Quantum energy of scalar vibrations on the square lattice with second neighbours at T = 1/8

The infinite square lattice with second neighbours has a site at each integer (r₁,r₂). Sites that differ by (1,0) or (0,1) share a bond of type 1, and those that differ by (1,−1) or (1,1) share a bond of type 2. Each site has one displacement u, with mass 1 and a pinning energy (1/2)u². Bonds have energy ½κ(u − u′)², with κ = 1 on type 1 and 2 on type 2. With ħ and Boltzmann's constant 1, bound W, the excess of the quantum over the classical mean energy per mode.

Bounds are rounded outwards (lower ones down, upper ones up), and the gaps between them come from the printed numbers.

W is the mean of g = T(y coth y − 1), y = 4√x, over the eigenvalues x = ω² of D, the matrix of force constants. As a sum of 2Tx/(x + ν²) over Matsubara frequencies ν, g(x) has derivatives of alternating sign. The largest absolute row sum of D is 25, so x ≤ 25, and pinning gives x ≥ 1.

Summing the squares in a row of Dᵏ gives the diagonal of D²ᵏ.
D²: 13² + 4×2² + 4×1² = 189; D⁴: 189² + 4×50² + 4×18² + 4×9² + 12×4² = 47533; D⁶: 2929² + 4×1044² + 4×327² + 4×276² + 4×144² + 8×117² + 8×30² + 4×25² + 8×12² + 4×8² = 13874769.

For k = 0, 1, …, the moments mₖ = ⟨xᵏ⟩ begin 1, 13, 189, 2929, 47533, 800073, 13874769, 246611637. The means of (25 − x)xᵏ begin 12, 136, 1796, 25692, 388252, 6127056. Those of (x − 1)xᵏ begin 12, 176, 2740, 44604, 752540, 13074696, and with both factors 124, 1660, 23896, 362560.

A Gauss, Radau or Lobatto rule replaces the spectrum by a few weighted nodes with the same moments up to order K, fixing none, one or both ends of x's range as nodes. The others are the roots of a polynomial that is orthogonal under the weight which vanishes at those ends. The rule integrates a Hermite interpolant of g, whose remainder has one sign, so rules with a node at 1 give lower bounds and the others upper bounds.
K = 1: Lobatto gives (1/2) g(1) + (1/2) g(25) ≈ 0.1877 + 1.1875, so W ≥ 1.375.
   Gauss gives g(13), so W ≤ 1.678.
K = 2: Radau gives (5/41) g(1) + (36/41) g(44/3) ≈ 0.0458 + 1.5716, so W ≥ 1.617.
   Radau gives (36/41) g(34/3) + (5/41) g(25) ≈ 1.368 + 0.290, so W ≤ 1.658.
K = 3: Lobatto gives (191/2304) g(1) + 0.8620 g(415/31) + (119/2160) g(25) ≈ 0.031 + 1.469 + 0.131, so W ≥ 1.631.
   Gauss, from the roots of 5x² − 118x + 589, gives 0.3704 g((59 − 2√134)/5) + 0.6296 g((59 + 2√134)/5) ≈ 0.450 + 1.197, so W ≤ 1.647.
K = 4: Radau, from the roots of 119x² − 3313x + 21419, gives 0.046145 g(1) + 0.520564 g(10.2081) + 0.433291 g(17.6322) ≈ 0.01732 + 0.76653 + 0.85555, so W ≥ 1.6394.
   Radau, from the roots of 191x² − 4003x + 16781, gives 0.25544 g(5.7938) + 0.72125 g(15.164) + 0.023309 g(25) ≈ 0.2755 + 1.3142 + 0.0554, so W ≤ 1.6451.
K = 5: Lobatto, from the roots of 4323x² − 110210x + 642308, gives 0.03754 g(1) + 0.40077 g(9.0180) + 0.55067 g(16.476) + 0.01102 g(25) ≈ 0.01409 + 0.55166 + 1.04877 + 0.02617, so W ≥ 1.6406.
   Gauss, from the roots of 841x³ − 29163x² + 290622x − 729568, gives 0.12627 g(3.8016) + 0.58902 g(12.256) + 0.28471 g(18.619) ≈ 0.1073 + 0.9574 + 0.5787, so W ≤ 1.6434.
K = 6: Radau, from the roots of 116817x³ − 4524220x² + 53547917x − 186548005, gives 0.02435 g(1) + 0.1823 g(6.258) + 0.57702 g(13.337) + 0.21631 g(19.134) ≈ 0.0091 + 0.2052 + 0.9815 + 0.4461, so W ≥ 1.6419.
   Radau, from the roots of 362433x³ − 11808098x² + 109320193x − 247652573, gives 0.10451 g(3.3576) + 0.52161 g(11.453) + 0.36952 g(17.770) + 0.004355 g(25) ≈ 0.08269 + 0.81742 + 0.73266 + 0.01034, so W ≤ 1.6432.

Gaps are relative to the last row's midpoint, W ≈ 1.64, and some odd K are skipped.
K | W ≥ | W ≤ | gap/W
6 | 1.6419 | 1.6432 | 0.079%
7 | 1.64219 | 1.64280 | 0.037%
8 | 1.64244 | 1.64273 | 0.018%
10 | 1.642554 | 1.642634 | 0.0049%
12 | 1.642584 | 1.642608 | 0.0015%
14 | 1.6425924 | 1.6425996 | 0.00044%
16 | 1.6425949 | 1.6425972 | 0.00014%
17 | 1.6425952 | 1.6425966 | 8.5×10⁻⁵%
These rules and 20 exact moments took 0.1 s. The Wigner–Kirkwood series begins 26/3 − 672/5 + 2999296/945 − 389390336/4725 ≈ −79363, with growing terms. Over a range of T, K = 8 gives:
T | W ≥ | W ≤
1/2 | 1.275456 | 1.275463
1/4 | 1.51777 | 1.51793
1/8 | 1.64244 | 1.64273
1/16 | 1.70494 | 1.70523
1/32 | 1.73619 | 1.73648

The derivatives of √x and ln x alternate too, so the K = 17 rules put the zero-point energy per mode at 1.7675933 ≤ ⟨ω⟩/2 ≤ 1.7675950. Applied to T ln(2 sinh y), which includes the classical T ln(ω/T), they give the whole free energy per mode, 1.7675931 ≤ f ≤ 1.7675948.